Lowest level of an undecomino with repulsive, free and hard walls

A B · ·
C D · ·
E F G H
I J K ·

In the union of these 11 unit squares, a particle has the energy ∫|∇ψ|² + ∮αψ², so that ∂ψ/∂n + αψ = 0 on the boundary. Here α = ∞ (hard, ψ = 0) along the right of H and the bottom of H; α = 0 (free, or Neumann) along the left of ACEI, the top of AB and the right of BD; and α = 0.5 on every other wall. Bound the lowest eigenvalue λ, in the continuum. Where is the coarse lower bound's slack?

Bounds are rounded outwards (lower ones down, upper ones up). Gaps come from the printed bounds.

Along a straight run of squares, the energy per unit probability is at least the lowest level of an interval with the same length and end coefficients.

direction | runs | length | α at the ends | level ≥
along x | AB, CD | 2 | 0, 0 | 0
along x | EFGH | 4 | 0, ∞ | 0.154
along x | IJK | 3 | 0, 0.5 | 0.108
along y | ACEI, BDFJ | 4 | 0, 0.5 | 0.072
along y | GK | 2 | 0.5, 0.5 | 0.426
along y | H | 1 | 0.5, ∞ | 3.373

No square's two runs are cheaper than A's, so slicing gives λ ≥ 0.072.

From above, try a piecewise bilinear ψ with these corner values:

18 18 18  ·  ·
17 16 16  ·  ·
14 13  9  2  0
10  9  6  0  0
 7  6  4  2  ·

Summed over A to K, ∫|∇ψ|² = (16 + 24 + 60 + 190 + 102 + 148 + 292 + 16 + 60 + 76 + 112)/6 = 548/3 and ∫ψ² = (10720 + 10416 + 8130 + 6652 + 4812 + 3154 + 796 + 16 + 2334 + 1444 + 376)/36 = 24425/18. The integral of ψ² is 114 where α = 0.5. So λ ≤ 4314/24425 ≤ 0.1767.

Hersch's method gives each shared edge its own number p, and adds p∫ψ² over that edge to the energy on one side and −p∫ψ² on the other, which changes nothing in total. Each square then separates into intervals with these Robin coefficients at their ends (α at walls), and λ is at least the lowest square's level. The table gives each interval's two coefficients and its ground state, with rounded constants and coordinates measured within the square, and adds up the exact levels, each rounded down.

square | x ends: ground state | y ends: ground state | level ≥
A | (0, 0.009): cos(0.0947x) | (0.142, 0): cos(0.368(1−y)) | 0.008 + 0.135 = 0.143
B | (−0.009, 0): cosh(0.0950(1−x)) | (0.162, 0): cos(0.392(1−y)) | −0.010 + 0.153 = 0.143
C | (0, 0.071): cos(0.263x) | (0.257, −0.142): cos(0.275y − 0.75) | 0.069 + 0.075 = 0.144
D | (−0.071, 0): cosh(0.270(1−x)) | (0.481, −0.162): cos(0.466y − 0.80) | −0.073 + 0.217 = 0.144
E | (0, 0.131): cos(0.354x) | (0.373, −0.257): sin(0.139y + 0.36) | 0.125 + 0.019 = 0.144
F | (−0.131, 0.841): cos(0.694x + 0.19) | (0.313, −0.481): cosh(0.581y + 0.60) | 0.481 − 0.338 = 0.143
G | (−0.841, 1.898): sinh(0.634(1−x) + 0.35) | (0.108, 0.5): cos(0.740y − 0.15) | −0.402 + 0.546 = 0.144
H | (−1.898, ∞): sinh(1.80(1−x)) | (∞, 0.5): sin(1.84y) | −3.227 + 3.373 = 0.146
I | (0, 0.217): cos(0.450x) | (0.5, −0.373): sinh(0.239y + 0.52) | 0.202 − 0.058 = 0.144
J | (−0.217, 0.437): cos(0.341x + 0.57) | (0.5, −0.313): sin(0.169y + 0.33) | 0.116 + 0.028 = 0.144
K | (−0.437, 0.5): sinh(0.390(1−x) + 1.0) | (0.5, −0.108): cos(0.546y − 0.74) | −0.153 + 0.298 = 0.145

Hence λ ≥ 0.143, set by A, B and F. Subdividing tightens this. Each row below uses the optimal p on its grid for the lower bound, and Rayleigh–Ritz with piecewise biquadratic functions for the upper one. Graded parts grow as 1:3:5:… from both ends.

parts per side | numbers p | functions | lower | upper | gap/upper | time
1 | 14 | 56 | 0.144 | 0.161 | 11% | 7 ms
2 equal | 72 | 200 | 0.1494 | 0.1585 | 5.7% | 20 ms
4 graded | 320 | 752 | 0.1530 | 0.1567 | 2.4% | 40 ms
8 graded | 1344 | 2912 | 0.1546 | 0.1561 | 0.96% | 0.1 s
16 graded | 5504 | 11456 | 0.15529 | 0.15585 | 0.36% | 0.6 s

With undivided squares, the best p makes all 11 levels equal, and their Lagrange multipliers act as probabilities. On the best trial state the 11 inequalities have a total slack of 0.15585 − 0.144 ≈ 0.012. The shares, uncertified, are:

square | multiplier | trial probability | slack
A | 20.9% | 21.6% | 0.2%
B | 20.7% | 21.0% | 0.5%
C | 16.1% | 16.3% | 0.9%
D | 14.6% | 14.3% | 21.4%
E | 9.8% | 9.6% | 0.7%
F | 6.7% | 6.6% | 8.0%
I | 4.8% | 4.7% | <0.1%
J | 3.2% | 3.1% | 1.0%
G | 1.7% | 1.6% | 36.9%
K | 1.4% | 1.1% | 22.8%
H | 0.1% | 0.1% | 7.6%